A quantum dot with 16 nuclei, in a field

An electron spin 1/2 has H = 600 Sᶻ + Σ A S·I (model values, MHz) with 4 × ⁷⁵As (I = 3/2, A = 24), 6 × ⁷⁵As (I = 3/2, A = 15) and 6 × ¹¹⁵In (I = 9/2, A = 1). Bound the lowest energy E at M = Sᶻ + Σ Iᶻ = −33/2, −1/2 and 43/2.

Bounds are rounded outwards (lower ones down, upper ones up), and the pieces' minima and the coefficients in Hψ/ψ are rounded down. Gains and percentages come from the printed bounds.

A star of bonds has no sign problem, so by Perron–Frobenius each group's total spin K is maximal in the lowest state, K = (6, 9, 27). Give each a piece A S·K + βSᶻ − μm, with m = Sᶻ + Kᶻ. These sum to H − μM if Σβ = 600 + 2μ, and then E ≥ μM + the sum of their minima. Their lower Breit–Rabi levels are −A/4 − μm − ½√(A²(K+½)² + 2Aβm + β²), or AK/2 ± β/2 − μm in the stretched states m = ±(K+½). With μ = 0, β = (347, 238, 15) gives E ≥ −249.081 − 189.250 − 21.323 = −459.654 at every M.

Barta's bound is E ≥ min Hψ/ψ for any ψ > 0, with the off-diagonal elements made negative. View a group as 2K qubits with n up, and take ψ = Π zⁿ. To the diagonal energy, flip-flops add −Σ|A|z(2K − n)/2 with the electron up, and −Σ|A|n/(2z) with it down.

M = −33/2. The basis state Sᶻ = −1/2, Kᶻ = (6, 5, −27) gives E ≤ −(600 + 24×6 + 15×5 − 1×27)/2 = −396. With μ = −6.1 the minima are:
  A = 24, β = 173, at m = 11/2: −6 + 33.55 − ½√(156² + 45672 + 173²) ≥ −130.515
  A = 15, β = 391, at m = 9/2: −3.75 + 27.45 − ½√(142.5² + 52785 + 391²) ≥ −213.983
  A = 1, β = 23.8, at m = −55/2 (stretched): 13.5 − 11.9 − 167.75 ≥ −166.150
So E ≥ −130.515 − 213.983 − 166.150 + 100.65 = −409.998. With z = (2.5, 2.2, 0.048), Hψ/ψ is at least:
  electron up, Σn = 25: −511.296 + 42n₁ + 24n₂ + 0.524n₃, least at (0, 0, 25): −498.196
  electron down, Σn = 26: −147 − 16.8n₁ − 10.91n₂ − 10.917n₃, least at (12, 0, 14): −501.438
So E ≥ −501.438 by Barta. Diagonalizing 469 states certifies [−405.506, −405.505], with ⟨Kᶻ⟩ ≈ (5.50, 5.48, −26.99).

M = −1/2. The basis state Sᶻ = −1/2, Kᶻ = (6, 9, −15) gives E ≤ −(600 + 24×6 + 15×9 − 1×15)/2 = −432. With μ = −0.56 the minima are:
  A = 24, β = 281, at m = 11/2: −6 + 3.08 − ½√(156² + 74184 + 281²) ≥ −213.563
  A = 15, β = 189, at m = 17/2: −3.75 + 4.76 − ½√(142.5² + 48195 + 189²) ≥ −160.408
  A = 1, β = 128.88, at m = −33/2: −0.25 − 9.24 − ½√(27.5² − 4253.04 + 128.88²) ≥ −66.747
So E ≥ −213.563 − 160.408 − 66.747 + 0.28 = −440.438. With z = (2.5, 2.5, 2.4), Hψ/ψ is at least:
  electron up, Σn = 41: −615.3 + 42n₁ + 26.25n₂ + 1.7n₃, least at (0, 0, 41): −545.6
  electron down, Σn = 42: −147 − 16.8n₁ − 10.5n₂ − 0.709n₃, least at (12, 18, 12): −546.108
So E ≥ −546.108 by Barta. Diagonalizing 494 states certifies [−435.4278, −435.4277], with ⟨Kᶻ⟩ ≈ (5.99, 8.99, −14.99).

M = 43/2. The basis state Sᶻ = −1/2, Kᶻ = (6, 9, 7) gives E ≤ −(600 + 24×6 + 15×9 + 1×7)/2 = −443. With μ = −0.47 the minima are:
  A = 24, β = 281.06, at m = 11/2: −6 + 2.585 − ½√(156² + 74199.84 + 281.06²) ≥ −214.087
  A = 15, β = 190, at m = 17/2: −3.75 + 3.995 − ½√(142.5² + 48450 + 190²) ≥ −161.663
  A = 1, β = 128, at m = 11/2: −0.25 + 2.585 − ½√(27.5² + 1408 + 128²) ≥ −65.761
So E ≥ −214.087 − 161.663 − 65.761 − 10.105 = −451.616. With z = (3.17, 4.5, 81.5), Hψ/ψ is at least:
  electron up, Σn = 63: −3117.48 + 50.04n₁ + 41.25n₂ + 41.25n₃, least at (0, 18, 45): −518.73
  electron down, Σn = 64: −147 − 15.786n₁ − 9.167n₂ − 0.507n₃, least at (12, 18, 34): −518.676
So E ≥ −518.73 by Barta. Diagonalizing 394 states certifies [−446.4161, −446.4160], with ⟨Kᶻ⟩ ≈ (5.99, 8.99, 7.02).

Each bound's distance from the upper end of E's enclosure, relative to that end's gain below the basis state. The last two bounds optimize a log ψ that is quadratic in the n's:
M | gain | pieces | Barta | quadratic, lower | quadratic, upper
−33/2 | 9.505 | 47% | 1009% | −407.77 (24%) | −405.492 (0.14%)
−1/2 | 3.4277 | 146% | 3229% | −440.75 (155%) | −435.4267 (0.029%)
43/2 | 3.416 | 152% | 2117% | −451.28 (142%) | −446.4147 (0.038%)